A sum of squares for three coupled anharmonic coordinates

(a) A particle in three dimensions has H = −∇² + V with V = x⁴/4 + 2x²y² + 4y⁴ + y²z²/2 + 2z⁴ (ħ²/2m = 1). E₀ is its lowest energy. Enclose E₀ between a sum of squares and a Gaussian.
(b) As in (a), with V = 2x⁴ + 2x²y² + 4y⁴ + y²z²/2 + 2z⁴.
(c) As in (a), with V = 9x⁴ + 2x²y² + 4y⁴ + y²z²/2 + 2z⁴.

Bounds are rounded outwards (lower ones down, upper ones up). Gaps and percentages come from the rounded numbers as printed.

(a) For any real vector field W, H = ΣAᵢ†Aᵢ + U with Aᵢ = ∂ᵢ + Wᵢ and U = V + div W − |W|². So E₀ ≥ min U.

W = (x, y, z) has div W = 3 and |W|² = x² + y² + z², so
  U = x⁴/4 + 2x²y² + 4y⁴ + y²z²/2 + 2z⁴ − x² − y² − z² + 3
    = (1/4)(x² + 2y² − 2)² + 3(y² − z²/12)² + (95/48)(z² − 24/95)² + x²y² + y²z² + y² + 178/95
and E₀ ≥ 178/95 > 1.87.

W = (x, 2y, 4z/3) has div W = 13/3 and |W|² = x² + 4y² + 16z²/9, so
  U = x⁴/4 + 2x²y² + 4y⁴ + y²z²/2 + 2z⁴ − x² − 4y² − 16z²/9 + 13/3
    = (1/4)(x² + 4y² − 2)² + 2(z² − 4/9)² + y²z²/2 + 238/81
and E₀ ≥ 238/81 > 2.93.

Upper bound. Let ψ² be Gaussian with variances (α, β, δ) and mean 0, so that its kinetic energy is 1/(4α) + 1/(4β) + 1/(4δ). Here ⟨V⟩ = 3α²/4 + 2αβ + 12β² + βδ/2 + 6δ². With α = 2/5, β = 1/5 and δ = 3/10, E₀ ≤ (5/8 + 5/4 + 5/6) + (3/25 + 4/25 + 12/25 + 3/100 + 27/50) = 2423/600 < 4.04.

So 2.93 ≤ E₀ ≤ 4.04, a gap of 28% of the zero-point energy. Numerically (uncertified) E₀ ≈ 3.940. On the same scale the lower bounds 1.87 and 2.93 miss it by 53% and 26%, and the upper by 2.5%.

(b) W = (3x/2, 3y/2, 3z/2) has div W = 9/2 and |W|² = 9x²/4 + 9y²/4 + 9z²/4, so
  U = 2x⁴ + 2x²y² + 4y⁴ + y²z²/2 + 2z⁴ − 9x²/4 − 9y²/4 − 9z²/4 + 9/2
    = 2(x² + y²/2 − 9/16)² + (7/2)(y² − 9/56)² + 2(z² − 9/16)² + y²z²/2 + 2817/896
and E₀ ≥ 2817/896 > 3.14.

W = (4x/3, 5y/3, 4z/3) has div W = 13/3 and |W|² = 16x²/9 + 25y²/9 + 16z²/9, so
  U = 2x⁴ + 2x²y² + 4y⁴ + y²z²/2 + 2z⁴ − 16x²/9 − 25y²/9 − 16z²/9 + 13/3
    = 2(x² + y²/2 − 4/9)² + (7/2)(y² − 17/63)² + 2(z² − 4/9)² + y²z²/2 + 1243/378
and E₀ ≥ 1243/378 > 3.28.

Upper bound. Here ⟨V⟩ = 6α² + 2αβ + 12β² + βδ/2 + 6δ². With α = 3/10, β = 1/5 and δ = 3/10, E₀ ≤ (5/6 + 5/4 + 5/6) + (27/50 + 3/25 + 12/25 + 3/100 + 27/50) = 347/75 < 4.63.

So 3.28 ≤ E₀ ≤ 4.63, a gap of 30% of the zero-point energy. Numerically (uncertified) E₀ ≈ 4.509. On the same scale the lower bounds 3.14 and 3.28 miss it by 30% and 27%, and the upper by 2.7%.

(c) W = (5x/3, 5y/3, 5z/3) has div W = 5 and |W|² = 25x²/9 + 25y²/9 + 25z²/9, so
  U = 9x⁴ + 2x²y² + 4y⁴ + y²z²/2 + 2z⁴ − 25x²/9 − 25y²/9 − 25z²/9 + 5
    = 9(x² + y²/12 − 25/162)² + (63/16)(y² + 4z²/63 − 550/1701)² + (125/63)(z² − 89/135)² + x²y²/2 + 2560/729
and E₀ ≥ 2560/729 > 3.51.

W = (2x, 5y/3, 4z/3) has div W = 5 and |W|² = 4x² + 25y²/9 + 16z²/9, so
  U = 9x⁴ + 2x²y² + 4y⁴ + y²z²/2 + 2z⁴ − 4x² − 25y²/9 − 16z²/9 + 5
    = 9(x² + y²/12 − 2/9)² + (63/16)(y² + 4z²/63 − 176/567)² + (125/63)(z² − 92/225)² + x²y²/2 + 173/45
and E₀ ≥ 173/45 > 3.84.

Upper bound. Here ⟨V⟩ = 27α² + 2αβ + 12β² + βδ/2 + 6δ². With α = 1/6, β = 1/4 and δ = 1/4, E₀ ≤ (3/2 + 1 + 1) + (3/4 + 1/12 + 3/4 + 1/32 + 3/8) = 527/96 < 5.49.

So 3.84 ≤ E₀ ≤ 5.49, a gap of 31% of the zero-point energy. Numerically (uncertified) E₀ ≈ 5.333. On the same scale the lower bounds 3.51 and 3.84 miss it by 34% and 28%, and the upper by 2.9%.